15 strictly correlated electrons in a Gaussian dot

In the continuous plane, 15 electrons have a density ρ ∝ exp(−r²). Pairs at distance d repel with w = exp(−d/2)/d. V is the least mean repulsion of any plan, a joint distribution of the 15 positions with density ρ.

Bounds on V are rounded outwards (lower ones down, upper ones up), and percentages come from the printed numbers unless stated otherwise.

A first bound uses only ∫r²ρ = 15·1 = 15. As Σ_{i<j} d² = 15Σ|r_i|² − |Σr_i|², the mean d² of the 105 pairs is at most (1/7)·15 ≈ 2.14, and since w is falling and convex in d², V is at least 105 times w at that d²: V ≥ 34.5.

Upper bounds. The mean number N(r) within r is 1, 2, … at r = 0.263, 0.378, 0.472, 0.557, 0.637, 0.715, 0.793, 0.873, 0.957, 1.05, 1.15, 1.27, 1.42, 1.65. Cut ρ into 1500 thin annuli of equal weight, deal them into 100 equally likely configurations, optimize each one's angles and rotate it at random. Placing electrons at N(r) = t, 1 + t, 2 + t, … for 0 < t < 1 gives V ≤ 60.095, the zigzag t, 2 − t, 2 + t, 4 − t, 4 + t, … gives 59.894, and annealing the deal gives 59.840 (19 s).

Lower bounds. Suppose w ≥ g = u(r) + u(r′) + Σ_{l≤L} K_l(r, r′) cos lθ at all radii and mutual angles θ, where each kernel K_l is positive semidefinite. Summed over all pairs and self-pairs, its term is a sum of squared multipole moments, which average at least those of ρ (zero for l > 0). So V ≥ 14∫ρu + ½∬ρρK₀ − ½Σ∫ρK_l(r, r). A semidefinite program finds g in 20 radial splines, and interval arithmetic checks it everywhere, lowering it slightly where needed. Gaps to the best plan are relative to its repulsion:
L | unknowns | V ≥ | gap | time | g at r = r′ = 0.83
0 | 210 | 33.482 | 44% | 5 s | 0.263
1 | 420 | 49.324 | 18% | 9 s | 0.470 + 0.316 cos θ
2 | 630 | 55.686 | 6.9% | 9 s | 0.606 + 0.510 cos θ + 0.167 cos 2θ
3 | 840 | 58.305 | 2.6% | 11 s | 0.698 + 0.651 cos θ + 0.280 cos 2θ + 0.091 cos 3θ
4 | 1050 | 59.317 | 0.87% | 12 s | 0.760 + 0.749 cos θ + 0.353 cos 2θ + 0.151 cos 3θ + 0.049 cos 4θ
6 | 1470 | 59.753 | 0.15% | 18 s | 0.820 + 0.845 cos θ + 0.434 cos 2θ + 0.214 cos 3θ + 0.096 cos 4θ + 0.036 cos 5θ + 0.009 cos 6θ
8 | 1890 | 59.757 | 0.14% | 29 s | 0.821 + 0.848 cos θ + 0.436 cos 2θ + 0.216 cos 3θ + 0.098 cos 4θ + 0.038 cos 5θ + 0.010 cos 6θ + 0.001 cos 7θ
Terms of g under 0.0005 in size are left out.

So 59.757 ≤ V ≤ 59.840. What follows is uncertified. In the best plan, multipole fluctuations account for 14% of the unrounded gap (l = 1), 8% (l = 2), 3% (l = 3) and 3% (l = 4). The rest is any other l, w − g on the plan's pairs, and discretization.

The bound's derivative approximates the Kantorovich potential v = δV/δρ; a trap −v would balance the repulsion. The last three columns are averages over the best plan, for an electron at r and for the count within r:
r | N(r) | ρ | v − v(2.1) | outward force | distance to nearest neighbour | count's variance
0.12 | 0.21 | 4.7 | 11.7 | 2.9 | 0.46 | 0.2
0.2 | 0.59 | 4.6 | 11.4 | 4.1 | 0.46 | 0.2
0.39 | 2.12 | 4.1 | 10.4 | 6.8 | 0.48 | 0.3
0.53 | 3.67 | 3.6 | 9.42 | 7.9 | 0.51 | 0.2
0.65 | 5.17 | 3.1 | 8.42 | 8.5 | 0.54 | 0.2
0.77 | 6.71 | 2.6 | 7.37 | 8.8 | 0.56 | 0.3
0.89 | 8.21 | 2.2 | 6.31 | 8.7 | 0.60 | 0.3
1 | 9.48 | 1.8 | 5.38 | 8.2 | 0.63 | 0.4
1.2 | 11.45 | 1.1 | 3.86 | 6.9 | 0.73 | 0.3
1.4 | 12.89 | 0.67 | 2.62 | 5.5 | 0.79 | 0.5
1.8 | 14.41 | 0.19 | 0.864 | 3.5 | 1.1 | 0.2
2.1 | 14.82 | 0.058 | 0 | 2.4 | 1.3 | 0.1

How closely the rounded series for g follow w at r = r′ = 0.83:
θ | w | L = 1 | L = 2 | L = 4 | L = 8
15° | 4.141 | 0.775 | 1.243 | 1.920 | 2.229
30° | 1.878 | 0.744 | 1.131 | 1.561 | 1.681
45° | 1.146 | 0.693 | 0.967 | 1.134 | 1.144
60° | 0.796 | 0.628 | 0.778 | 0.783 | 0.792
75° | 0.597 | 0.552 | 0.593 | 0.566 | 0.595
90° | 0.474 | 0.470 | 0.439 | 0.456 | 0.473
105° | 0.393 | 0.388 | 0.329 | 0.392 | 0.390
120° | 0.339 | 0.312 | 0.268 | 0.336 | 0.337
150° | 0.280 | 0.196 | 0.248 | 0.263 | 0.279
180° | 0.263 | 0.154 | 0.263 | 0.262 | 0.262

Each program's dual is a relaxed pair distribution. In any plan 15 + 2⟨Σ_{i<j} cos lθ⟩ is a mean square, but these distributions need to keep it nonnegative only for l ≤ L:
l | L = 1 | L = 2 | L = 4 | L = 8 | plan
1 | 0.1 | 0.3 | 0.2 | 0.04 | 0.2
2 | −186 | 0.6 | 1.5 | 1.7 | 1.7
3 | 54 | −173 | 0.3 | 1.2 | 1.9
4 | 201 | 70 | 8 | 1.4 | 0.5
5 | −47 | 29 | −117 | 16 | 24
6 | −145 | 163 | 92 | 3 | 2.9